Onsager's bound for 58 ions in a round harmonic trap

58 classical point ions move in three dimensions: 6 of kind A (charge q = 3, stiffness s = 1), 12 of kind B (charge q = 3, stiffness s = 3) and 40 of kind C (charge q = 1, stiffness s = 4). A pair at distance r has the energy qq′/r, and the trap gives each particle qsρ²/2, where ρ is its distance from the centre. Enclose the lowest energy E₀.

Bounds are rounded outwards (lower ones down, upper ones up). Percentage gaps come from the printed bounds.

Onsager's idea is to smear each charge over a ball of radius a. By Newton's theorem that can only lower the repulsions, and it adds the self-energy 3q²/(5a). The result is a charged fluid, whose energy is convex in its density, so it can't lie below the fluid's equilibrium.

The fluid. A layer that encloses the charge y balances at ρ³ = y/s, and adds (3/2)(sy²)^(1/3) per unit charge, whose integral is 0.9(sy⁵)^(1/3). Stiffer kinds lie inside, with empty gaps between them.
kind | y | ρ | energy
C | 0 to 40 | 0 to 2.154 | 668.4
B | 40 to 76 | 2.371 to 2.937 | 1162.7
A | 76 to 94 | 4.236 to 4.547 | 521.7
The total is 2352.8.

Smearing also raises a particle's trap energy by (3/10)qsa². The two costs are least at a³ = q/s, when the ball has the fluid's density, and then total 0.9q²/a. The table uses the unrounded a.
kind | a | cost each | cost in all
A | 1.4422 | 5.61623 | 33.7
B | 1 | 8.1 | 97.2
C | 0.63 | 1.42866 | 57.1
Subtracting 188.0 gives E₀ ≥ 2164.8.

The best of 300 numerical descents gives 2164.8 ≤ E₀ ≤ 2197.3. Its particles lie at these ρ:
kind | fluid | crystal | 2a | median distance to the nearest particle of any kind
A | 4.24–4.55 | 6 at 4.25–4.26 | 2.88 | 2.40
B | 2.37–2.94 | 12 at 2.50–2.53 | 2.00 | 1.39
C | 0.00–2.15 | 1 at 0.18, 16 at 0.93–1.51, 23 at 1.81–2.04 | 1.26 | 1.01

Overlapping balls account for 0.7% of the gap (uncertified, from unrounded values): 67 BC pairs within 1.63, the closest at 1.34 (0.3%) and 120 CC pairs within 1.26, the closest at 0.98 (0.4%). The rest is the smeared crystal's energy above the fluid's. Relative to the correlation energy, 155.5, by which the crystal undercuts the 2352.8 of the fluid, the gap is 21%. Other shapes, each at its best size, do no better:
smearing | lower bound | gap
hollow spheres | 2155.4 | 27%
Gaussian clouds | 2158.4 | 25%
balls of one radius, 0.891 | 2148.7 | 31%

By the virial theorem the trap holds a third of E₀, so in any ground state its energy is between 721.6 and 732.5.